An infinite zigzag chain of Tl, with a cell of 9.5 bohr and model ions

The chain runs along x with period a = 9.5 bohr, and each cell holds Tl at (0, 1.55, 0), (1/2, −1.55, 0), given as (x/a, y, z) with y and z in bohr. The atoms are clamped model ions, with Z = 3, r_c = 1.15 for Tl. They repel as point charges, and attract an electron by −Z[erf(2r/r_c + 2) + erf(2r/r_c − 2)]/2r. Electrons, N = 6 per cell, move in all of three-dimensional space with kinetic energy p²/2 and repulsion 1/r (atomic units). Bound the ground-state energy per cell, e, in the limit of long periodic supercells.

Bounds are rounded outwards (lower ones down, upper ones up). Gaps and percentages come from the printed numbers.

From below. Replace the repulsion by erf(r/s)/r with s = 2.6, which is smaller and has a positive Fourier transform. Its energy then lies above its tangent at any reference charge (Onsager). Neutralize each ion by Gaussian clouds ∝ exp(−r²/w²), with the charges 3 (w = 2.3). The electrons become independent, and a cloud of charge q adds q erf(r/√(w² + s²))/r to its ion's potential, which makes it short-ranged:

r | 0.8 | 2 | 3 | 5 | 7
Tl | 0.23 | −0.60 | −0.22 | −0.025 | −0.0019

The constants per cell are −N/(s√π) = −1.302 for the electrons' self-energy, −2.439 for the clouds', and 0.174 from the leftover repulsions Σqq′ erfc(d/√(w² + w′² + s²))/d between sites at distance d. They come from these pairs, at unrounded d:

pair | d | number per cell | energy
Tl–Tl | 5.672 | 2 | 0.172
Tl–Tl | 9.500 | 2 | 0.002
others | – | – | 9×10⁻⁷

Neumann walls can only lower the levels, so cut space at a centred tube of cross-section 16 × 12. Outside it the potential exceeds −0.015, so nothing there lies below the Fermi level, −0.0763. Each screened ion's potential is negative from the walls on, so adding its mirror images lowers the potential inside and makes it periodic. Those bands are certified with 2483 cosine and plane waves, where a Schur complement for the others costs 0.00074, and on 18 k-points, where concavity in k costs 0.0010. With both allowances they sum to at least −1.160, and the occupied ones, with all but the farthest waves' part of that complement, are:

band | parity | near k = 0 | sampled range | electrons | energy
1 | even in z | −0.304 | −0.304 to −0.260 | 2 | −0.576
2 | even in z | −0.165 | −0.249 to −0.165 | 2 | −0.405
3 | even in z | −0.089 | −0.097 to −0.070 | 1.78 | −0.161
4 | odd in z | −0.076 | −0.076 to −0.033 | 0.22 | −0.017
The energies total −1.159. Concavity, the farthest waves and rounding take off another 0.001.

From above. Take Bloch orbitals that vanish on the walls (2103 waves, periodic parts frozen around each of 6 k-points). Confining the electric field to the tube can only raise its energy (Thomson), which bounds the electrostatics by an Ewald sum over mirror images, whose cores only repel. The freezing damps exchange at separation r by no more than a factor 1 − (r/31)², and what lies beyond is negative and dropped.

trial state | kinetic | ions and Hartree ≤ | exchange ≤ | e ≤ | time
unpolarized | 1.217 | −3.831 | −1.101 | −3.71 | 1 s

The lower bound depends on the clouds as follows, each with its own s. The sums list the three constants in the order above, and gaps are relative to the trial state's exchange energy.

clouds | s | constants + bands | e ≥ | gap to −3.71, over 1.101 | time
points (w = 0) | 3.4 | −0.996 − 2.987 + 0.058 − 1.068 | −5.00 | 117% | 3 s
3 (w = 2.3) | 2.6 | −1.302 − 2.439 + 0.174 − 1.160 | −4.73 | 93% | 3 s

At fixed clouds, s trades two losses, measured here in the best trial state: the dropped repulsion erfc(r/s)/r, mirror images included, and the energy of the density's fluctuations about its mean.

s | dropped repulsion | fluctuations | constants + bands | e ≥
1.2 | 0.106 | 1.81 | −2.821 − 2.929 + 0.066 − 0.219 | −5.91
1.8 | 0.234 | 0.960 | −1.881 − 2.732 + 0.099 − 0.493 | −5.01
2.6 | 0.468 | 0.501 | −1.302 − 2.439 + 0.174 − 1.160 | −4.73
3.2 | 0.676 | 0.337 | −1.058 − 2.226 + 0.256 − 1.772 | −4.80
3.9 | 0.941 | 0.227 | −0.868 − 2.000 + 0.378 − 2.519 | −5.01

The walls can also be moved in. The spreads are the electrons' uncertified rms y and z.

tube | potential outside ≥ | e ≥ (Neumann) | spread | e ≤ (Dirichlet) | spread
11 × 7 | −0.27 | −5.29 | some at the floor | −3.45 | 2.12, 1.23
14 × 10 | −0.051 | −4.75 | 2.21, 1.69 | −3.68 | 2.28, 1.47
16 × 12 | −0.015 | −4.73 | 2.22, 1.60 | −3.71 | 2.34, 1.53

So −4.73 ≤ e ≤ −3.71, a gap of 0.170 per electron. Per cell it is 93% of the trial exchange energy and 27% of the upper bound's size. Narrowing the tube to 11 × 7 costs 0.56 below and 0.26 above, and there the proved floor outside, which is not sharp, limits the Fermi level. At s = 2.6 the two losses make up 45.9% and 49.1% of the gap, and the band sum's allowances 0.2%, which leaves 4.8% for the rest.